Moment hierarchy for the mixed-field Ising antiferromagnet on a five-coordinated tetragonal net, J = (1, 1, 1), g = 2.5, h = 1

Spins 1/2 with Pauli matrices X, Y, Z sit on an infinite five-coordinated tetragonal net. Its 3D cell has eight sites (A1 to A8), and A8(−1,0,0) is A8 shifted by (−1,0,0) cells. Each cell's 20 bonds form three symmetry classes:
class 1, J₁ = 1: A1–A2, A3–A5, A4–A6, A7–A8(−1,0,0) (making dimers)
class 2, J₂ = 1: A1–A4, A1–A4(1,0,0), A2–A6(0,1,0), A2–A6(1,1,0), A3–A8, A3–A8(0,1,0), A5–A7, A5–A7(0,1,0) (making chains)
class 3, J₃ = 1: A1–A3(0,0,−1), A1–A5(1,0,0), A2–A3, A2–A5(0,1,−1), A4–A7(0,1,−1), A4–A8, A6–A7, A6–A8(−1,0,−1) (making chains)
H = Σ J ZᵢZⱼ − h Σ Xᵢ − g Σ Zᵢ counts each bond once, with g = 2.5 and h = 1. Bound the ground-state energy per site, e.

Bounds and proved ranges are rounded outwards (lower ends down, upper ends up). Gaps and percentages come from the printed numbers.

Let z₁, z₂, z₃ be the means of ⟨ZZ⟩ over each class, x that of ⟨X⟩ over the sites and m that of ⟨Z⟩ over the sites. Then e = 0.5 z₁ + z₂ + z₃ − x − 2.5 m. Squares give a first bound. Products are symmetrized, so that anticommuting strings cancel, and a string outside H is bounded by ±1.
Call A1 site 0 and A2, A4, A4(1,0,0), A3(0,0,−1), A5(1,0,0) sites 1 to 5, with T₁ = Z₀Z₁, T₂ = Z₀Z₂+Z₀Z₃, T₃ = Z₀Z₄+Z₀Z₅, T₄ = X₀ and T₅ = Z₀. For V = −2.08 − 0.39 T₁ − 0.38 T₂ − 0.38 T₃ + 0.77 T₄ + T₅,
  0 ≤ V² = 4.3264 + 1.6224 T₁ + 1.5808 T₂ + 1.5808 T₃ − 3.2032 T₄ − 4.16 T₅ + 0.1521 T₁² + 0.2964 T₁T₂ + 0.2964 T₁T₃ − 0.6006 T₁T₄ − 0.78 T₁T₅ + 0.1444 T₂² + 0.2888 T₂T₃ − 0.5852 T₂T₄ − 0.76 T₂T₅ + 0.1444 T₃² − 0.5852 T₃T₄ − 0.76 T₃T₅ + 0.5929 T₄² + 1.54 T₄T₅ + T₅².
On average T₁ = z₁, T₂ = 2z₂, T₃ = 2z₃, T₄ = x, T₅ = m, T₁² = 1, T₁T₂ ≤ 2, T₁T₃ ≤ 2, T₁T₄ = 0, T₁T₅ = m, T₂² ≤ 4, T₂T₃ ≤ 4, T₂T₄ = 0, T₂T₅ = 2m, T₃² ≤ 4, T₃T₄ = 0, T₃T₅ = 2m, T₄² = 1, T₄T₅ = 0 and T₅² = 1, so 1.6224 z₁ + 3.1616 z₂ + 3.1616 z₃ − 3.2032 x − 7.98 m ≥ −9.5674.
Multiplying by 0.3122 gives e ≥ −2.98695 + R, with the remainder R = −0.00652 z₁ + 0.01295 z₂ + 0.01295 z₃ + 0.00004 x − 0.00865 m (rounded away from zero). Since z₁ ≤ 1, z₂ ≥ −1, z₃ ≥ −1, x ≥ −1 and m ≤ 1, R ≥ −0.04111. So e ≥ −3.0281.

Any state bounds e from above. These repeat a unit along the given cell vectors, perhaps with commuting or disjoint gates on top, so that interval arithmetic can evaluate them on the infinite lattice.
optimized unit | repeated by | e ≤
16 unentangled spins | (1,0,0) (1,−1,2) (0,1,0) | −2.0692
16 spins with 40 commuting gates exp(−iθSᶻSᶻ), one a bond, in local axes | (1,0,0) (1,−1,2) (0,1,0) | −2.0789
one 16-site cluster | (1,0,0) (1,−1,2) (0,1,0) | −2.0734
one 16-site cluster joined by four 4-site gates | (1,0,0) (1,−1,2) (0,1,0) | −2.0766

The matrix ⟨P†Q⟩ over any list of operators is positive semidefinite in every state. A ground state averaged over symmetries keeps its energy, so entries can be equated under translations and 8 point operations, and many vanish or coincide by spin symmetries and time reversal. Optimizing over the remaining entries, or moments, is a semidefinite program, whose dual certificate is verified in interval arithmetic. The list is centred on A1, with 1 included, and reach is the sum of an operator's sites' distances from the centre, in bonds. For example, with A1, A2, A4, A3(0,0,−1) as sites 0 to 3, the matrix's real part includes
P \ Q | Z₀ | Z₁ | Z₂ | Z₃ | iY₀
Z₀ | 1 | z₁ | z₂ | z₃ | x
Z₁ | z₁ | 1 | ⟨Z₁Z₂⟩ | ⟨Z₁Z₃⟩ | 0
Z₂ | z₂ | ⟨Z₁Z₂⟩ | 1 | ⟨Z₂Z₃⟩ | 0
Z₃ | z₃ | ⟨Z₁Z₃⟩ | ⟨Z₂Z₃⟩ | 1 | 0
iY₀ | x | 0 | 0 | 0 | 1

rung | operators added (how many) | moments | e ≥ | relative gap to −2.0789 | uncertified z₁, z₂, z₃, x, m | seconds
1 | X, Y, Z to reach 1 (18); H's own bond strings to reach 1 (5) | 96 | −2.6624 | 28% | −0.89, −0.89, −0.89, 0.32, 0.04 | <0.1
2 | H's own bond strings to reach 4 (35) | 492 | −2.6550 | 28% | −0.90, −0.90, −0.90, 0.30, 0.04 | 0.1
3 | other Pauli strings on bonds to reach 1 (40) | 1042 | −2.6361 | 27% | −0.91, −0.91, −0.91, 0.27, 0.03 | 0.4
4 | X, Y, Z to reach 2 (78); H's own bond strings to reach 5 (95) | 4406 | −2.2857 | 9.9% | −0.62, −0.62, −0.62, 0.31, 0.17 | 15

Starting from rung 3's −2.6361, each group of operators is either dropped or extended by one shell, and the extensions' gains were used to choose rung 4:
operators | e ≥ if dropped | next reach (how many) | moments | e ≥ if extended
X, Y, Z | −2.6385 | 2 (78) | 2564 | −2.2865
H's own bond strings | −2.6398 | 5 (95) | 2680 | −2.6351
other Pauli strings on bonds | −2.6550 | not run | – | –
Dropping other Pauli strings on bonds costs most, 0.0189 or 3.4% of that rung's gap. Of the extensions that were run, that of X, Y, Z gains most, 0.3496 or 63% of that rung's gap.

Rung 4 raises the −3.0281 worked out above to −2.2857, with a separate certificate that isn't printed. So −2.2857 ≤ e ≤ −2.0789, which is 0.0097 to 0.2165 below the unentangled state's −2.0692. Diagonalizing 16 sites with periods (1,0,1) (1,−1,0) (0,1,−1) gives an uncertified −1.8939, which the upper bound rules out for the infinite lattice. Minimizing and maximizing a mean under rung 3 and e ≤ −2.0789 bounds it too.
symmetry-averaged mean | rung 4, uncertified | best trial state | proved range
z₁ | −0.624 | −0.492 | ≤ 0.264
z₂ | −0.619 | −0.424 | ≤ −0.144
z₃ | −0.619 | −0.424 | not run
x | 0.312 | 0.410 | not run
m | 0.170 | 0.230 | −0.103 to 0.394
ZZ on A1–A6(1,0,0) (2 steps) | 0.446 | not run | ≥ −0.503
ZZ on A1–A8 (2 steps) | 0.136 | not run | ≥ −0.247
ZZ on A1–A2(0,−1,0) (3 steps) | −0.619 | not run | not run
ZZ on A1–A2(1,0,0) (3 steps) | −0.602 | not run | not run
ZZ on A1–A1(0,1,0) (4 steps) | 0.877 | not run | not run

At other values of g, rung 3 and a state with commuting gates, its repeating unit and angles chosen afresh for each row, give these bounds, beside some of the rung's uncertified means:
g | e ≥ | e ≤ | relative gap | m | ZZ on A1–A6(1,0,0)
1 | −2.6082 | −1.8236 | 43% | 0.01 | 0.95
1.5 | −2.6137 | −1.8856 | 39% | 0.01 | 0.94
2 | −2.6225 | −1.9723 | 33% | 0.02 | 0.93
3 | −2.6574 | −2.2018 | 21% | 0.05 | 0.88
3.5 | −2.6921 | −2.3423 | 15% | 0.09 | 0.82
4.5 | −2.8708 | −2.7360 | 4.9% | 0.33 | 0.53